Quantum Max Cut on a triangle-free graph with 7 vertices and 7 edges

On 7 qubits, hᵢⱼ = (1 − SWAPᵢⱼ)/2 projects on a singlet. Bound the top eigenvalue λ of Σ hᵢⱼ over the 7 edges 1–2, 2–3, 2–4, 2–7, 4–5, 5–6, 6–7.

Bounds are rounded outwards (lower ones down, upper ones up). Percentages come from the printed bounds, and the share of λ that the matching achieves is rounded down.

Any state's score bounds λ from below. A maximum cut, {1,3,4,6,7} | {2,5}, misses 6–7, and scores 6/2 as a product state. Singlets on the matching 1–2, 4–5, 6–7 leave 1/4 on the other edges, and score 3 + 4/4 = 4.

From above, a star of d edges has Σh ≤ (d+1)/2, so the positive parts of 2⟨h⟩ − 1 form a fractional matching. Its dual, yᵢ + yⱼ ≥ 1 with y = 1 on {2,4,6} (0 elsewhere), gives λ ≤ (7 + 3)/2 = 5.

Squares of Hermitian operators are nonnegative, and expand by h² = h and {hᵢⱼ, hᵢₖ} = (hᵢⱼ + hᵢₖ − hⱼₖ)/2. Images are under the 4 symmetries generated by (4 7)(5 6) and (1 3).
  (9 − 4(h₁₂ + h₂₃) − 3(h₂₄ + h₂₇))² = 81 − 36(h₁₂ + h₂₃) − 28.5(h₂₄ + h₂₇) − 8h₁₃ − 6(h₁₄ + h₁₇ + h₃₄ + h₃₇) − 4.5h₄₇, weight 13
  (6 − 3h₂₄ − 5h₄₅)² = 36 − 19.5h₂₄ − 27.5h₄₅ − 7.5h₂₅, weight 5, 2 images
  (6 − 5h₄₅ − 3h₅₆)² = 36 − 27.5h₄₅ − 19.5h₅₆ − 7.5h₄₆, weight 12, 2 images
The weighted sum is ≥ 0, with constant 13×81 + 2×5×36 + 2×12×36 = 2277. Dropping non-edges, each coefficient of −h should reach 468:
  1–2, 2–3: 13×36 = 468
  2–4, 2–7: 13×28.5 + 5×19.5 = 468
  4–5, 6–7: 5×27.5 + 12×27.5 = 467.5, short by 0.5 each
  5–6: 2×12×19.5 = 468
Since h ≤ 1, λ ≤ (2277 + 1)/468 < 4.8676.

Diagonalization certifies 4.48722 ≤ λ ≤ 4.48723. Measured from the lower end, the stars are 11% off and these squares 8.5%. At level k of a hierarchy, a semidefinite program finds the best sum of squares of degree-k polynomials in Paulis or swaps:
  Pauli level 1 (10 moments): λ ≤ 6.2839, 40% off
  swap level 1 (47 moments): λ ≤ 4.5206, 0.74% off
  Pauli level 2 (47 moments): λ ≤ 4.4948, 0.17% off
  swap level 2 (81 moments, 0.4 s): λ ≤ 4.48723, <0.001% off

Uncertified ⟨h⟩ at swap level 1 (in brackets, the top eigenstate), for one edge of each symmetry class: 0.71 (0.72) on 1–2, 0.42 (0.38) on 2–4, 0.90 (0.93) on 4–5, 0.47 (0.41) on 5–6. The relaxation puts 4.023 on the 10 pairs within {2,4,5,6,7}, where a total spin ≥ 1/2 allows (5 − 1)(5 + 3)/8 = 4. That constraint alone gives 4.5184, closing 7% of the gap.

Total spin 7/2 scores 0. For each lower total spin S, the top eigenvalue, and its bound from swap level 1 with ⟨hS²⟩ = S(S+1)⟨h⟩ imposed:
  S = 5/2, irrep [6,1], dimension 7 − 1 = 6: x/2 ≈ 2.582, where x³ − 8x² + 16x − 7 = 0; bound 2.583
  S = 3/2, irrep [5,2], dimension 21 − 7 = 14: x/2 ≈ 4.141, where x³ − 14x² + 54x − 55 = 0; bound 4.152
  S = 1/2, irrep [4,3], dimension 35 − 21 = 14: 4.487; bound 4.500
Only S = 1/2 has a bound reaching λ.

By the printed squares alone, the matching achieves 4/4.8676 ≥ 82.1% of λ.